The scattering parameter of the finite-range potential √r (1 − r²) in two dimensions, |m| = 1, bounded by its Born series

In the continuum in two dimensions, H = −∇² + g v(r) (ħ = 1, mass ½), with v(r) = √r (1 − r²) for r < 1 and v = 0 beyond. At zero energy and |m| = 1 the radial function R approaches r − a/r. How tightly do N Born terms confine a at g = −15 and g = 25, and what changes with |m| = 2?

Bounds are rounded outwards (lower ones down, upper ones up), as is the limit on the eigenvalues x, but coefficients in formulas go to the nearest. Percentages, except shares of μ, come from the printed numbers.

Expand R/r = Σ(−g)ⁿfₙ from the free solution f₀ = 1. Later orders are bounded and solve −fₙ₊₁″ − 3fₙ₊₁′/r = v fₙ with fₙ₊₁′(1) = −2fₙ₊₁(1). Then a = m₀g − m₁g² + m₂g³ − …, with mₙ = fₙ₊₁(1).

v f₀ = √r − r^(5/2)
f₁ = 4/45 − 4r^(5/2)/45 + 4r^(9/2)/117
m₀ = 4/117 ≈ 0.03418803
v f₁ = 4√r/45 − 4r^(5/2)/45 − 4r³/45 + 8r⁵/65 − 4r⁷/117
f₂ = 1088/184275 − 16r^(5/2)/2025 + 16r^(9/2)/5265 + 4r⁵/1575 − 8r⁷/4095 + 4r⁹/11583
m₁ = 160/81081 ≈ 0.001973335
m₂ ≈ 0.0001194468, m₃ ≈ 7.284641×10⁻⁶, m₄ ≈ 4.448654×10⁻⁷, m₅ ≈ 2.717438×10⁻⁸, m₆ ≈ 1.660014×10⁻⁹

These are moments of a positive measure μ on the eigenvalues x of the Birman–Schwinger kernel K = √v (−∇²)⁻¹ √v, and a = ∫ g dμ/(1 + gx). Here Tr K = 4/45 ≈ 0.088889 and Tr K² = 16/4095 ≈ 0.0039072, which exceeds each x², so 0 < x < 1/15.9. For g > −15.9, Jensen's inequality for dμ shows that (4g/117)/(1 + 40g/693) is below a for repulsion and above it for attraction. For x dμ it gives a ≤ 4g/117 − (160g²/81081)/(1 + 12514g/206739). For (1 − 15.9x)dμ, whose mean is (m₁ − 15.9m₂)/(m₀ − 15.9m₁) ≈ 0.0263623, it gives a ≥ 0.00484127g/(1 + 0.0263623g) + 0.0293468g/(1 + 10g/159). With m₀m₂ − m₁² ≈ 1.8960×10⁻⁷, m₀m₃ − m₁m₂ ≈ 1.3339×10⁻⁸ and m₁m₃ − m₂² ≈ 1.0749×10⁻¹⁰, the two-point Gauss rule sharpens the first formula to (4g/117 + 0.000431892g²)/(1 + 0.0703529g + 0.000566953g²). Decimals are shown rounded, while these formulas, the Born sums and the bounds use unrounded ones. The tables use such rules for N moments, fixing nodes at the ends of the range as needed (Radau, Lobatto), and gaps are relative to a as found by direct integration.

At g = −15 the sector has no bound state, since 15 < 15.9:
N | Born sum | lower | upper | gap
1 | −0.5128 | −9.06 | −0.51 | 148%
2 | −0.9568 | −8.36 | −3.82 | 79%
3 | −1.360 | −7.90 | −5.33 | 45%
4 | −1.729 | −7.32 | −5.751 | 27%
5 | −2.067 | −5.97 | −5.76479 | 3.6%
6 | −2.376 | −5.779 | −5.765625 | 0.23%
7 | −2.660 | −5.76588 | −5.76563966 | 0.0042%
Direct integration (uncertified) gives −5.76564009, so the four-term sum misses by 70% and the Gauss rule by 0.25%.

At g = 25 the series diverges, its radius being below m₀/m₁ ≈ 17.33:
N | Born sum | lower | upper | gap
1 | 0.8547 | 0.332 | 0.855 | 145%
2 | −0.3786 | 0.349 | 0.376 | 7.5%
3 | 1.488 | 0.3581 | 0.3640 | 1.6%
4 | −1.358 | 0.361250 | 0.3625 | 0.35%
5 | 2.987 | 0.361286 | 0.3613388 | 0.015%
6 | −3.648 | 0.36133144 | 0.3613357 | 0.0012%
Direct integration (uncertified) gives 0.36133161, so the upper bound has 93% of the slack at N = 4.

With |m| = 2, R approaches r² − a/r², R/r² = Σ(−g)ⁿfₙ, f₀ = 1 and −fₙ₊₁″ − 5fₙ₊₁′/r = v fₙ with fₙ₊₁′(1) = −4fₙ₊₁(1):
v f₀ = √r − r^(5/2)
f₁ = 2/45 − 4r^(5/2)/65 + 4r^(9/2)/153
m₀ = 2/221 ≈ 0.009049774
v f₁ = 2√r/45 − 2r^(5/2)/45 − 4r³/65 + 872r⁵/9945 − 4r⁷/153
f₂ = 4084/3132675 − 8r^(5/2)/2925 + 8r^(9/2)/6885 + 4r⁵/2925 − 872r⁷/765765 + 4r⁹/17901
m₁ = 4/21879 ≈ 0.0001828237
m₂ ≈ 4.142561×10⁻⁶, m₃ ≈ 9.651686×10⁻⁸
Now Tr K = 2/45 ≈ 0.044444 and Tr K² = 44/69615 ≈ 0.00063205, so 0 < x < 1/39. For g > −39, 0.00337967g/(1 + 0.0110769g) + 0.00567011g/(1 + g/39) ≤ a ≤ 2g/221 − (4g²/21879)/(1 + 0.0226588g). At g = −15 that is −0.19901 ≤ a ≤ −0.19806, around the integrated −0.1984101, a gap of 0.48% instead of 45%. The Gauss rule (2g/221 + 0.0000756574g²)/(1 + 0.0285622g + 0.000119261g²) gives a ≤ −0.1984015. Numerically, the largest x is 1/42.44 instead of 1/16.37, and its share of μ 81% instead of 93%.